Order of two Bloch levels at Z in a tetragonal lattice with space group P42₁2

A particle in the infinite continuum has H = −∇² + V, with

V = −0.2 C₁ − 0.2 C₂ − 0.1 C₃
C₁ = cos z
C₂ = cos x sin 2z − cos y sin 2z
C₃ = sin 2x sin y + sin x sin 2y

The coordinates are the phases bᵢ·r of the cell's reciprocal basis, so ∇² = ∂x² + ∂y² + 0.75∂z², with energies in units of ħ²b₁²/2m. Reciprocal vectors G = (h, j, l) have integer entries, and |G|² = h² + j² + 0.75l².

At Bloch vector k = (0, 0, 1/2), sector A is odd under (x, y, z) → (−x + π, y + π, −z) and (−y, −x, −z). Sector B is even under (−x + π, y + π, −z) and (y + π, −x + π, z). Bound their lowest levels, E_A and E_B, and Δ = E_B − E_A.

Bounds are rounded outwards (lower ones down, upper ones up). Percentages, and bounds on Δ for this V, come from the printed numbers.

Term by term V ≥ −(0.2×1 + 0.2×2 + 0.1×2) = −0.8, and subdividing the cell proves V ≥ v = −0.548.

Sector A has symmetrized waves of kinetic energy 0.1875, 1.1875, 1.6875, …, of which nine are needed.

function | kinetic energy t | mean square
f₁ = sin(z/2) | 0.1875 | 1/2
f₂ = cos x cos(z/2) − cos y cos(z/2) | 1.1875 | 1/2
f₃ = sin(3z/2) | 1.6875 | 1/2
f₄ = cos x cos(3z/2) − cos y cos(3z/2) | 2.6875 | 1/2
f₅ = sin(5z/2) | 4.6875 | 1/2
f₆ = sin 2x sin y sin(z/2) + sin x sin 2y sin(z/2) | 5.1875 | 1/4
f₇ = cos x cos(5z/2) − cos y cos(5z/2) | 5.6875 | 1/2
f₈ = sin 2x sin y sin(3z/2) + sin x sin 2y sin(3z/2) | 6.6875 | 1/4
f₉ = cos x cos(7z/2) − cos y cos(7z/2) | 10.1875 | 1/2

C₁f₁ = −(1/2) f₁ + (1/2) f₃
C₂f₁ = (1/2) f₄ − (1/2) f₇
C₃f₁ = f₆
Vf₁ = 0.1 f₁ − 0.1 f₃ − 0.1 f₄ − 0.1 f₆ + 0.1 f₇
C₁f₃ = (1/2) f₁ + (1/2) f₅
C₂f₃ = (1/2) f₂ − (1/2) f₉
C₃f₃ = f₈
Vf₃ = −0.1 f₁ − 0.1 f₂ − 0.1 f₅ − 0.1 f₈ + 0.1 f₉

So f₁ has energy θ = 0.1875 + 0.1 = 0.2875, and squared couplings (after normalization) w₃ = 0.1² = 0.01, w₄ = 0.1² = 0.01, w₆ = 0.1²/2 = 0.005 and w₇ = 0.1² = 0.01. Orthogonal to f₁ and f₃, H ≥ t + v ≥ 1.1875 − 0.548 = 0.6395. So E = 0.2717 is a lower bound if the Schur complement of H − E on f₁ and f₃ is nonnegative. Each other function lowers that by at most the product of its couplings over t + v − E, which leaves 1/2 × [[a, b], [b, c]], with
a = 0.0158 − 0.01/1.8678 − 0.005/4.3678 − 0.01/4.8678 ≥ 0.00724
c = 1.4158 − 0.01/0.3678 − 0.01/3.8678 − 0.005/5.8678 − 0.01/9.3678 ≥ 1.3841
b = −0.1
As a > 0 and ac ≥ b², E_A ≥ 0.2717. From above, f₁ + u f₃ has energy (0.2875 − 0.2 u + 1.6875 u²)/(1 + u²), and u = 0.071 gives E_A ≤ 0.2804.

Sector B starts at t = 0.1875, 1.1875, 1.6875, …, of which nine are needed.

function | t | mean square
g₁ = cos(z/2) | 0.1875 | 1/2
g₂ = cos x sin(z/2) − cos y sin(z/2) | 1.1875 | 1/2
g₃ = cos(3z/2) | 1.6875 | 1/2
g₄ = cos x sin(3z/2) − cos y sin(3z/2) | 2.6875 | 1/2
g₅ = cos(5z/2) | 4.6875 | 1/2
g₆ = sin 2x sin y cos(z/2) + sin x sin 2y cos(z/2) | 5.1875 | 1/4
g₇ = cos x sin(5z/2) − cos y sin(5z/2) | 5.6875 | 1/2
g₈ = sin 2x sin y cos(3z/2) + sin x sin 2y cos(3z/2) | 6.6875 | 1/4
g₉ = cos x sin(7z/2) − cos y sin(7z/2) | 10.1875 | 1/2

C₁g₁ = (1/2) g₁ + (1/2) g₃
C₂g₁ = (1/2) g₄ + (1/2) g₇
C₃g₁ = g₆
Vg₁ = −0.1 g₁ − 0.1 g₃ − 0.1 g₄ − 0.1 g₆ − 0.1 g₇
C₁g₃ = (1/2) g₁ + (1/2) g₅
C₂g₃ = (1/2) g₂ + (1/2) g₉
C₃g₃ = g₈
Vg₃ = −0.1 g₁ − 0.1 g₂ − 0.1 g₅ − 0.1 g₈ − 0.1 g₉

Here θ = 0.1875 − 0.1 = 0.0875, and w₃ = 0.1² = 0.01, w₄ = 0.1² = 0.01, w₆ = 0.1²/2 = 0.005 and w₇ = 0.1² = 0.01. Keeping g₁ and g₃, with E = 0.0733 below 1.1875 − 0.548:
a = 0.0142 − 0.01/2.0662 − 0.005/4.5662 − 0.01/5.0662 ≥ 0.00629
c = 1.6142 − 0.01/0.5662 − 0.01/4.0662 − 0.005/6.0662 − 0.01/9.5662 ≥ 1.5922
b = −0.1
As a > 0 and ac ≥ b², E_B ≥ 0.0733. From above, g₁ + u g₃ has energy (0.0875 − 0.2 u + 1.6875 u²)/(1 + u²), and u = 0.062 gives E_B ≤ 0.0813.

So far −0.2071 ≤ Δ ≤ −0.1904, which already puts B lower. Now let P project on a sector's n functions of least kinetic energy, listed above or not. Ritz's upper bound ignores the rest. Schur's lower bound keeps the couplings to them, but lowers V to −0.548 among them. Aronszajn's lowers W = V + 0.548 ≥ 0 to WP(PWP)⁻¹PW, and also bounds the second level, which Temple's inequality needs.

sector | n | Ritz (upper) | Schur | Aronszajn | Temple | (upper − best lower)/splitting | time
A | 1 | 0.288 | 0.267 | 0.268 | 0.188 | 10% | 4 ms
A | 3 | 0.2804 | 0.2716 | 0.2718 | 0.2476 | 4.3% | 4 ms
A | 7 | 0.2761 | 0.2730 | 0.2730 | 0.2577 | 1.6% | 4 ms
A | 16 | 0.273396 | 0.273381 | 0.273381 | 0.273220 | 0.0075% | 5 ms
A | 36 | 0.27338257 | 0.27338196 | 0.27338196 | 0.27337079 | 0.00031% | 9 ms
B | 1 | 0.088 | 0.070 | 0.070 | 0.024 | 9.0% | 4 ms
B | 3 | 0.0813 | 0.0732 | 0.0734 | 0.0596 | 4.0% | 4 ms
B | 7 | 0.0774 | 0.0741 | 0.0741 | 0.0638 | 1.7% | 4 ms
B | 16 | 0.074443 | 0.074430 | 0.074430 | 0.074344 | 0.0065% | 5 ms
B | 36 | 0.07443207 | 0.07443137 | 0.07443138 | 0.07442302 | 0.00035% | 8 ms

Hence −0.19895119 ≤ Δ ≤ −0.19894989, and B is lower. Among all the levels at this k (uncertified), E_A is band 2 and E_B is band 1.

First-order perturbation theory gives Δ = −0.2. Second order gives 0.2875 − 0.01/1.5 − 0.01/2.5 − 0.005/5 − 0.01/5.5 ≈ 0.27402 for A, which is provably too high, by about 0.32% of |Δ|. For B it gives 0.0875 − 0.01/1.5 − 0.01/2.5 − 0.005/5 − 0.01/5.5 ≈ 0.07402, which is provably too low, by about 0.21% of |Δ|.

By Hellmann–Feynman, ⟨C⟩ is a level's slope in that term's amplitude. The means in the converged states are uncertified, and the last column is proved.

term | mean in f₁ | in state A | in g₁ | in state B | Δ without the term
C₁ | −1/2 | −0.42 | 1/2 | 0.56 | [−0.000001, 0.000001]
C₂ | 0 | 0.06 | 0 | 0.06 | [−0.200, −0.199]
C₃ | 0 | 0.02 | 0 | 0.02 | [−0.199, −0.198]